Klein–Gordon levels of a spinless particle in a half-screened charge, from both sides

In the continuum in two dimensions (ħ = c = 1, unit mass), (E − V)²ψ = (1 − ∇²)ψ with V = −0.225(1 + e^(−0.05r))/r. The less singular solution is taken at r = 0. Bound the lowest positive E for |m| = 1, |m| = 2 and |m| = 3. Errors are relative to the binding energy 1 − E.

Bounds are rounded outwards (lower ones down, upper ones up). Errors come from the printed numbers.

In each sector, and for any φ(r), completing a square gives 1 − ∇² ≥ M = 1 + φ′ + (2|m| + 1)φ/r − φ². A solution needs (E − V)² ≥ M somewhere, and V ≤ 0, so E ≥ inf L with L = V + √M. From above, a trial energy E < 1 is at or above the level once ⟨(E − V)²⟩ ≥ 1 + ⟨p²⟩ in some state, so any reduced radial function u gives E ≤ ⟨V⟩ + √(1 + ⟨p²⟩ − ⟨V²⟩ + ⟨V⟩²). From a simple start, and with coefficients from convex optimization, each step adds the term that does best and can be rounded and proved in interval arithmetic, with near ties going to the shorter formula. A few of the others, picked by rank, are compared with it, using unrounded and uncertified optima. The tables give L at a few radii, the lower bound's error, and the time to round and prove it. Errors are measured from the middle of a validated node count's interval.

Take |m| = 1. As V ≥ −0.45/r, N = ½ + √(1 − 0.2025) ≈ 1.39303 gives E ≥ N/√(N² + 0.2025) ≥ 0.9515 (25%).
1. With φ = 0.2/r + 0.285, M = 0.36/r² + 0.741/r + 0.918775 and L ≥ 0.9585, tightest at r ≈ 2.9 and ∞.
2. Adding 1/(20 + r) removes 92% of the error. That gain would be 96% as large with e^(−0.05r) and 50% with e^(−0.5r). With φ = 0.107/r + 0.276 + 0.68/(20 + r), M = 0.202551/r² + 0.768936/r + 0.923824 + 1.89448/(r(20 + r)) − 0.37536/(20 + r) − 1.1424/(20 + r)² and L ≥ 0.96109, tightest at r ≈ 4.2.
3. Adding e^(−0.1r) removes 97% of the error. That gain would be 99% as large with r e^(−0.05r) and 60% with 1/√r. With φ = 0.106972/r + 0.264 + 1.364/(20 + r) − 0.025076e^(−0.1r), φ′ + 3φ/r = 0.213944/r² + 0.792/r + 2.728(30 + r)/(r(20 + r)²) + 0.0025076(r − 30)e^(−0.1r)/r and L ≥ 0.9613174, tightest at r ≈ 2.8 and 9.4.
4. Adding r e^(−0.2r) removes 98% of the error. That gain would be 97% as large with r/(10 + r) and 66% with 1/(1 + r). With φ = 0.106977/r + 0.2723 + 1.0052/(20 + r) − 0.0156585e^(−0.1r) + 0.00018172r e^(−0.2r), φ′ + 3φ/r = 0.213954/r² + 0.8169/r + 2.0104(30 + r)/(r(20 + r)²) + 0.00156585(r − 30)e^(−0.1r)/r + 0.000036344(20 − r)e^(−0.2r) and L ≥ 0.96132337, tightest at r ≈ 1.1, 4.8 and 11.
A node count gives 0.961323493 < E < 0.961323494.
step | L(1) | L(3) | L(5.6) | L(9.4) | L(20) | error | time
1 | 0.9822 | 0.9585 | 0.9603 | 0.9619 | 0.9627 | 7.3% | 0.2 s
2 | 0.96278 | 0.96118 | 0.96115 | 0.96145 | 0.96188 | 0.60% | 0.1 s
3 | 0.9613823 | 0.9613177 | 0.9613221 | 0.9613175 | 0.961440 | 0.016% | 0.3 s
4 | 0.96132340 | 0.96132347 | 0.96132339 | 0.96132340 | 0.96132978 | 0.00032% | 0.4 s
u = r^(3/2) e^(−0.33r) has ⟨p²⟩ = 0.1089, ⟨V⟩ ≈ −0.089261 and ⟨V²⟩ ≈ 0.012799, so the root is about 1.050747 and E ≤ 0.96149 (0.43%). u = r^1.38 e^(−0.3r) has ⟨p²⟩ ≈ 0.10671937, ⟨V⟩ ≈ −0.08813067 and ⟨V²⟩ ≈ 0.01312991, so the root is about 1.04945532 and E ≤ 0.9613247 (0.0031%). The Schrödinger level, near 0.96459 with its rest mass, is too high by about 8.4%.

Take |m| = 2. As V ≥ −0.45/r, N = ½ + √(4 − 0.2025) ≈ 2.44872 gives E ≥ N/√(N² + 0.2025) ≥ 0.98353 (88%).
1. With φ = 0.5/r + 0.139, M = 1.75/r² + 0.556/r + 0.980679 and L ≥ 0.99029, tightest at r ≈ 11 and ∞.
2. Adding r/(50 + r) removes 99.7% of the error. That gain would be 99% as large with e^(−0.02r). With φ = 0.0513/r + 0.1806 − 0.064244r/(50 + r), M = 0.20256831/r² + 0.88447044/r + 0.96738364 − 0.3788725656/(50 + r) + 0.0232049328r/(50 + r) + 0.064244r/(50 + r)² − 0.004127291536r²/(50 + r)² and L ≥ 0.9912152, tightest at r ≈ 10 and 29.
3. Adding r e^(−0.1r) removes 69% of the error. That gain would be 94% as large with r/(100 + r²). With φ = 0.0513/r + 0.18007 − 0.0634r/(50 + r) + 0.0000923r e^(−0.1r), φ′ + 5φ/r = 0.2052/r² + 0.90035/r − 0.317(60 + r)/(50 + r)² + 0.00000923(60 − r)e^(−0.1r) and L ≥ 0.99121733, tightest at r ≈ 9.0 and 21.
A node count gives 0.991218286 < E < 0.991218288.
step | L(5) | L(10) | L(17) | L(26) | L(40) | error | time
1 | 0.99786 | 0.99039 | 0.99078 | 0.99131 | 0.99145 | 11% | 40 ms
2 | 0.9912492 | 0.9912153 | 0.9912180 | 0.9912157 | 0.9912247 | 0.035% | 0.1 s
3 | 0.99121779 | 0.99121735 | 0.99121744 | 0.99121790 | 0.9912327 | 0.011% | 0.2 s
u = r^(5/2) e^(−0.17r) has ⟨p²⟩ = 0.0289, ⟨V⟩ ≈ −0.0230048 and ⟨V²⟩ ≈ 0.0007350, so the root is about 1.0142456 and E ≤ 0.991241 (0.26%). u = r^2.33 e^(−0.156r) has ⟨p²⟩ ≈ 0.02805212, ⟨V⟩ ≈ −0.02260018 and ⟨V²⟩ ≈ 0.00072879, so the root is about 1.01382153 and E ≤ 0.9912214 (0.035%).

Take |m| = 3. As V ≥ −0.45/r, N = ½ + √(9 − 0.2025) ≈ 3.46606 gives E ≥ N/√(N² + 0.2025) ≥ 0.99167 (195%).
1. With φ = 0.9/r + 0.0756, M = 4.59/r² + 0.39312/r + 0.99428464 and L ≥ 0.99704, tightest at r ≈ 28 and 160.
2. Adding r/(400 + r²) removes 97% of the error. That gain would be 98% as large with r/√(100 + r²). With φ = 0.363/r + 0.0712 + 0.7671r/(400 + r²), M = 2.046231/r² + 0.4467088/r + 0.99493056 + 5.5798854/(400 + r²) − 0.10923504r/(400 + r²) − 2.12264241r²/(400 + r²)² and L ≥ 0.9971732, tightest at r ≈ 15, 34 and 72.
3. Adding r e^(−0.5r) removes 56% of the error. That gain would be 95% as large with r/(20 + r). With φ = 0.354/r + 0.07117 + 0.775r/(400 + r²) − 0.04169r e^(−0.5r), φ′ + 7φ/r = 2.124/r² + 0.49819/r + 1.55(1600 + 3r²)/(400 + r²)² + 0.020845(r − 16)e^(−0.5r) and L ≥ 0.9971753, tightest at r ≈ 7.6, 14, 33 and 72.
A node count gives 0.99717696 < E < 0.99717697.
step | L(10) | L(26) | L(40) | L(60) | L(90) | error | time
1 | 1.00284 | 0.99705 | 0.99710 | 0.99712 | 0.99708 | 4.9% | 50 ms
2 | 0.997386 | 0.9971769 | 0.9971741 | 0.9971742 | 0.9971764 | 0.13% | 0.1 s
3 | 0.9971841 | 0.9971774 | 0.9971765 | 0.9971765 | 0.9971786 | 0.059% | 0.3 s
u = r^(7/2) e^(−0.096r) has ⟨p²⟩ = 0.009216, ⟨V⟩ ≈ −0.0073926 and ⟨V²⟩ ≈ 0.0000702, so the root is about 1.0045897 and E ≤ 0.997198 (0.75%). u = r^2.98 e^(−0.0817r) has ⟨p²⟩ ≈ 0.00924860, ⟨V⟩ ≈ −0.00742515 and ⟨V²⟩ ≈ 0.00007433, so the root is about 1.00460410 and E ≤ 0.9971790 (0.072%).

Without the node counts, the best bounds above put the steps from one of these levels to the next between 0.0298926 and 0.0298981, and between 0.0059539 and 0.0059617.